Moment hierarchy for the spin-1/2 XY model on the J₁–J₂–J₃ triangular lattice, J = (1, 0.6, 0.4)

Spins 1/2 with Pauli matrices X, Y, Z sit on the infinite J₁–J₂–J₃ triangular lattice. Its 2D cell has one site (A), and A(1,0) is A shifted by (1,0) cells. Each cell's nine bonds form three symmetry classes:
class 1, J₁ = 1: A–A(1,0), A–A(0,1), A–A(1,−1) (first neighbours, making a connected net)
class 2, J₂ = 0.6: A–A(1,1), A–A(2,−1), A–A(1,−2) (second neighbours, making separate nets)
class 3, J₃ = 0.4: A–A(2,0), A–A(0,2), A–A(2,−2) (third neighbours, making separate nets)
H = Σ J (XᵢXⱼ + YᵢYⱼ) counts each bond once. Bound the ground-state energy per site, e.

Bounds and proved ranges are rounded outwards (lower ends down, upper ends up). Gaps and percentages come from the printed numbers.

Let t₁, t₂, t₃ be the means of ⟨XX + YY⟩ over each class. Then e = 3t₁ + 1.8 t₂ + 1.2 t₃. Averaged over spin rotations about z, a bond has ⟨XX⟩ = ⟨YY⟩ = t/2. One bond splits into blocks with ZZ = −1 and 1, with levels −2, 2, 0 in class 1; −1.2, 1.2, 0 in class 2; −0.8, 0.8, 0 in class 3. Term by term, e ≥ −3 × 2 − 3 × 1.2 − 3 × 0.8 = −12.0000.

Any state bounds e from above. These repeat a unit along the given cell vectors, perhaps with commuting or disjoint gates on top, so that interval arithmetic can evaluate them on the infinite lattice.
optimized unit | repeated by | e ≤
five unentangled spins | (2,−3) (1,1) | −1.0854
five spins with 45 commuting gates exp(−iθSᶻSᶻ), one a bond, in local axes | (2,−3) (1,1) | −1.2537
one 15-site cluster | (4,−3) (1,3) | −1.2050
one 16-site cluster joined by three 4-site gates | (4,−4) (2,2) | −1.2570

The matrix ⟨P†Q⟩ over any list of operators is positive semidefinite in every state. A ground state averaged over symmetries keeps its energy, so entries can be equated under translations and 12 point operations, and many vanish or coincide by spin symmetries and time reversal. Optimizing over the remaining entries, or moments, is a semidefinite program, whose dual certificate is verified in interval arithmetic. The list is centred on A, with 1 included, and reach is the sum of an operator's sites' distances from the centre, in bonds. For example, with A, A(1,0), A(1,1), A(2,0) as sites 0 to 3, the matrix's real part includes
P \ Q | X₀ | X₁ | X₂ | iZ₀Y₂ | iZ₀Y₃
X₀ | 1 | (1/2)t₁ | (1/2)t₂ | (1/2)t₂ | (1/2)t₃
X₁ | (1/2)t₁ | 1 | (1/2)t₁ | 0 | 0
X₂ | (1/2)t₂ | (1/2)t₁ | 1 | −⟨Z₀Z₂⟩ | 0
iZ₀Y₂ | (1/2)t₂ | 0 | −⟨Z₀Z₂⟩ | 1 | (1/2)t₁
iZ₀Y₃ | (1/2)t₃ | 0 | 0 | (1/2)t₁ | 1

rung | operators added (how many) | moments | e ≥ | relative gap to −1.2570 | uncertified t₁, t₂, t₃ | seconds
1 | X, Y, Z to reach 1 (57); H's own bond strings to reach 1 (36) | 16 | −1.8386 | 46% | −0.23, −0.23, −0.59 | <0.1
2 | X, Y, Z to reach 4 (651); H's own bond strings to reach 2 (198) | 395 | −1.8352 | 46% | −0.24, −0.25, −0.56 | 2
3 | other Pauli strings on bonds to reach 1 (126) | 495 | −1.5174 | 21% | −0.23, −0.23, −0.35 | 3
4 | other Pauli strings on bonds to reach 2 (693) | 1233 | −1.5143 | 20% | −0.23, −0.23, −0.35 | 12
Here and below, a list inherits the bound of any list that it contains, where that is higher than its own solve gave.

Starting from rung 3's −1.5174, each group of operators is either dropped or extended by one shell:
operators | e ≥ if dropped | next reach (how many) | moments | e ≥ if extended
X, Y, Z | −1.8167 | not run | – | –
H's own bond strings | −1.5174 | not run | – | –
other Pauli strings on bonds | −1.8352 | 2 (693) | 1233 | −1.5143
Dropping other Pauli strings on bonds costs most, 0.3178 or 122% of that rung's gap.

Rung 4 raises the −12.0000 found by hand to −1.5143, with a separate certificate that isn't printed. So −1.5143 ≤ e ≤ −1.2570, which is 0.1716 to 0.4289 below the unentangled state's −1.0854. Minimizing and maximizing a mean under rung 3 and e ≤ −1.2570 bounds it too.
symmetry-averaged mean | rung 4, uncertified | best trial state | proved range
t₁ | −0.228 | −0.142 | −0.509 to 0.053
t₂ | −0.227 | −0.285 | −0.605 to 0.304
t₃ | −0.351 | −0.265 | −0.590 to 0.407
XX on A–A(2,1) (2 steps) | 0.297 | not run | −0.048 to 0.455
XX on A–A(3,0) (2 steps) | −0.176 | not run | −0.388 to 0.694
XX on A–A(3,2) (3 steps) | −0.186 | not run | −0.355 to 0.290
XX on A–A(4,1) (3 steps) | 0.009 | not run | not run
XX on A–A(4,3) (4 steps) | 0.119 | not run | not run

At other values of J₃, rung 3 and a state with commuting gates, its repeating unit and angles chosen afresh for each row, give these bounds, beside the rung's uncertified means:
J₃ | e ≥ | e ≤ | relative gap | t₁ | t₂ | t₃ | XX on A–A(2,1)
−0.2 | −2.5070 | −2.4118 | 3.9% | −0.41 | −0.37 | 1.00 | −0.16
0 | −1.9266 | −1.8306 | 5.2% | −0.42 | −0.37 | 0.92 | −0.13
0.2 | −1.5010 | −1.2806 | 17% | −0.33 | −0.42 | 0.40 | 0.03
0.6 | −1.7718 | −1.5011 | 18% | −0.18 | −0.22 | −0.47 | 0.32
0.8 | −2.0684 | −1.7663 | 17% | −0.14 | −0.24 | −0.52 | 0.31
1.2 | −2.7195 | −2.3202 | 17% | −0.08 | −0.25 | −0.56 | 0.27